Diffusion coefficient of a lattice gas whose particles have two internal states

Each site of an infinite chain is empty (0) or holds one particle, in state X or Y. Strings of adjacent sites change at these rates, which add where two rules make the same change:
X0 ⇌ 0X: 2 both ways
Y0 ⇌ 0Y: 1 both ways
XY ⇌ YX: 2 both ways
X0 ⇌ Y0: 1 both ways
0X ⇌ 0Y: 1 both ways
In equilibrium the sites are independent, and 0, X, Y have probabilities 1/2, 1/4, 1/4. Particles are conserved, so there is no gap: if nothing else is conserved, hydrodynamics predicts that a wave of small wave number k relaxes at the rate Dk². Bound the Green–Kubo coefficient D.

Bounds are rounded outwards (lower ones down, upper ones up). Percentages come from the printed bounds, and the one after “at least” is rounded down.

The density is 1/2, and the particle number's variance per site is χ = 1/4. By the Varadhan–Spohn formula, Dχ is the infimum of ΣPc(d + δG)². The sum is over the forward moves, of probability P, rate c and particle displacement d, and δG is the change in any weighted count G of local patterns. G = 0 gives Dχ ≤ (1/8)(2) + (1/8) = 3/8, so D ≤ 3/2.

Upper bounds. Let N count a pattern, with * for any site. Scaling one count optimally removes b²/A, where b = ΣPc·d·δG and A = ΣPc·δG². For G = N(XY) − N(YX), the flux Pc splits by (d, δG), apart from (0, 0), as (0, −2): 1/32, (0, −1): 1/8, (0, 1): 1/16, (1, −2): 1/128, (1, −1): 3/64, (1, 0): 27/128, (1, 1): 3/32, (1, 2): 1/64. The distinct gains from a pattern of up to 3 sites that contains no 0, alone or less its mirror image:
G | b | A | D ≤
N(XY) | 1/32 | 15/64 | 1.484
N(XXY) | 1/128 | 69/1024 | 1.497
N(XY) − N(YX) | 1/16 | 35/64 | 1.472
N(XXY) − N(YXX) | 1/64 | 119/1024 | 1.492
Together, N(XY) − N(YX) and N(X*Y) − N(Y*X) have A = [[35,−13], [−13,34]]/64 and b = (1/16, 0). The weights −A⁻¹b = (−0.133, −52/1021) remove b·A⁻¹b, and give D ≤ 1.467.

Lower bounds. Take other reversible rates a, of either sign, on the same moves, such that forward minus backward rates in a window equal h(window less its last site) − h(window less its first). Then ΣPa·δG = 0 for every G, and Cauchy–Schwarz gives Dχ ≥ (ΣPad)²/Σ(Pa²/c).
With each rule padded to 2 sites, take a = 16 for X0→0X (c = 2), 10 for Y0→0Y (c = 1), 4 for XY→YX (c = 2), −1 for X0→Y0 (c = 1), 1 for 0X→0Y (c = 1). Here c counts only the rules as padded. Then h = 15[X] + 11[Y], where brackets test a pattern. So Dχ ≥ (13/4)²/(117/4), and D ≥ 13/9.

Optimizing over all patterns, or all such rates, within a window:
sites | independent choices of a | D ≥ | D ≤ | seconds
2 | 3 | 1.444 | 1.4715 | <0.01
3 | 5 | 1.444 | 1.4665 | 0.01
4 | 17 | 1.4583 | 1.4653 | 0.06
5 | 43 | 1.4593 | 1.4649 | 0.6
6 | 135 | 1.4625 | – | 0.8

So 1.4625 ≤ D ≤ 1.4649, a width of 0.16% of the upper bound. The uncorrelated estimate G = 0 is too high by at least 2.3%. With the same rates at other densities (a on 5 sites, G on 4):
density | bound from G = 0 | D ≥ | D ≤
1/10 | 1.500 | 1.493 | 1.494
1/4 | 1.500 | 1.481 | 1.484
3/4 | 1.500 | 1.432 | 1.445
9/10 | 1.500 | 1.413 | 1.430